Coupled CH₃ and CD₃ tops in 3,4-dimethylisoxazole

In 3,4-dimethylisoxazole (SMILES Cc1conc1C), top 1 is a CH₃ on C and top 2 a CD₃ on C, with top 1 nearer to the N atom. Let φᵢ be top i's angle from the potential's minimum, right-handed about the bond that points out to it. With pᵢ = −i∂/∂φᵢ, yᵢ = 1 − cos 3φᵢ and sᵢ = sin 3φᵢ, the model on the torus is, in cm⁻¹,

H = 5.36p₁² + 2.77p₂² + 0.06p₁p₂ + 186y₁ + 149y₂ + 12y₁y₂ − 2s₁s₂.

The potential was fitted to MP2/def2-TZVP energies of relaxed structures (rms error 3 cm⁻¹), and the kinetic terms come from the moments of inertia; the rounded numbers define H. Each pᵢ is conserved modulo 3. Let E(σ₁,σ₂) be the lowest level with pᵢ ≡ σᵢ, and bound E(0,0), E(1,0), E(0,1), E(1,1) and E(1,−1) well enough to order them. All claims are about this model, not about experiment.

Bounds, including derived ones and the separated tops' levels, are rounded outwards (lower ones down, upper ones up), unless marked ≈. The percentage comes from the printed numbers.

First separate the tops, using 0.06p₁p₂ ≥ −0.03(p₁² + p₂²), 12y₁y₂ ≥ 0 and −2s₁s₂ ≥ −(s₁² + s₂²). Then H ≥ h₁ + h₂, with h₁ = 5.33p₁² + 186y₁ − s₁² and h₂ = 2.74p₂² + 149y₂ − s₂². Plane waves with a bounded tail give their two lowest levels from below: h₁ has 63.354 and 183.426 for σ = 0, and 63.369 and 182.948 for σ = ±1; h₂ has 41.027 and 119.698 for σ = 0, and 41.027 and 119.669 for σ = ±1. The sum of the two tops' lowest levels bounds a sector's lowest level. The smaller sum with one top excited, β, bounds its next level.

sector | separable bound | β
(0,0) | 104.381 | 183.052
(1,0) | 104.396 | 183.067
(0,1) | 104.381 | 183.023
(1,1) | 104.396 | 183.038
(1,−1) | 104.396 | 183.038

Against the upper bound E(0,0) ≤ 105.578065 found below, this is 1.20 too low (1.1% of E(0,0), in 400 ms), whereas the product state closest to the last Ritz vector below gives E(0,0) ≤ 105.5826, 0.0045 higher. Switching on one coupling at a time (uncertified), 0.06p₁p₂ moves the level by −0.00072 and leaves a slack of 0.39; 12y₁y₂ moves the level by 0.31 and leaves a slack of 0.31; −2s₁s₂ moves the level by −0.0012 and leaves a slack of 0.50.

In waves with pᵢ = σᵢ + 3kᵢ, the diagonal is the kinetic energy plus 347, and the elements for a step in (p₁, p₂) are −99 for ±(3, 0), −80.5 for ±(0, 3), 3.5 for ±(3, 3) and 2.5 for ±(3, −3). Keep |kᵢ| ≤ M. The Ritz vector's mean and variance, evaluated exactly, go into Temple's inequality with β. In the table it first beats the separable bound at M = 3, where it is 105.6350 − 32.273/(183.052 − 105.6350) ≈ 105.218 for E(0,0). Differences between sectors are taken before the levels' bounds are rounded.

M | E(0,0) | E(1,0) − E(0,0) | E(0,1) − E(0,0) | E(1,1) − E(1,−1) | time
1 | [7, 133] | [−134, 128] | [−130, 127] | [−143, 143] | 10 ms
2 | [98.1, 107.5] | [−11, 10] | [−10, 10] | [−13, 13] | 20 ms
3 | [105.21, 105.64] | [−0.52, 0.45] | [−0.55, 0.46] | [−0.8, 0.8] | 40 ms
4 | [105.5706, 105.5789] | [0.003, 0.023] | [−0.014, 0.010] | [−0.018, 0.018] | 60 ms
5 | [105.577989, 105.578071] | [0.01396, 0.01415] | [0.00046, 0.00074] | [−0.00021, 0.00021] | 90 ms
6 | [105.578063, 105.578065] | [0.014058, 0.014060] | [0.0006461, 0.0006479] | [−1.4×10⁻⁶, 1.4×10⁻⁶] | 100 ms
7 | [105.578064, 105.578065] | [0.014058, 0.014059] | [0.00064738, 0.00064739] | [1.6×10⁻⁸, 2.7×10⁻⁸] | 200 ms
8 | [105.578064, 105.578065] | [0.014058, 0.014059] | [0.00064738, 0.00064739] | [2.1097×10⁻⁸, 2.1121×10⁻⁸] | 200 ms
9 | [105.578064, 105.578065] | [0.014058, 0.014059] | [0.00064738, 0.00064739] | [2.1108×10⁻⁸, 2.1109×10⁻⁸] | 400 ms

The sign of E(1,0) − E(0,0) is fixed at M = 4, the sign of E(0,1) − E(0,0) is fixed at M = 5 and the sign of E(1,1) − E(1,−1) is fixed at M = 7. The last row's bounds also put E(1,0) − E(0,1) in [0.013411, 0.013412] and E(1,−1) − E(1,0) in [0.00064747, 0.00064748], so the order in 3,4-dimethylisoxazole is E(0,0) < E(0,1) < E(1,0) < E(1,−1) < E(1,1). The splitting E(1,0) − E(0,0) is 421.44 to 421.48 MHz. For independent tops the splittings would add; here the mean of E(1,±1) departs from that by an amount in [9.57×10⁻⁸, 9.58×10⁻⁸]. Alone, and uncertified, 0.06p₁p₂ would make E(1,1) − E(1,−1) equal to 3.1×10⁻⁸, and −2s₁s₂ to 2.8×10⁻¹³.

Gaps and ratios use the printed bounds unless stated. Intermediate decimals and uncertified values are each rounded from full precision. The conclusions use the row M = 9.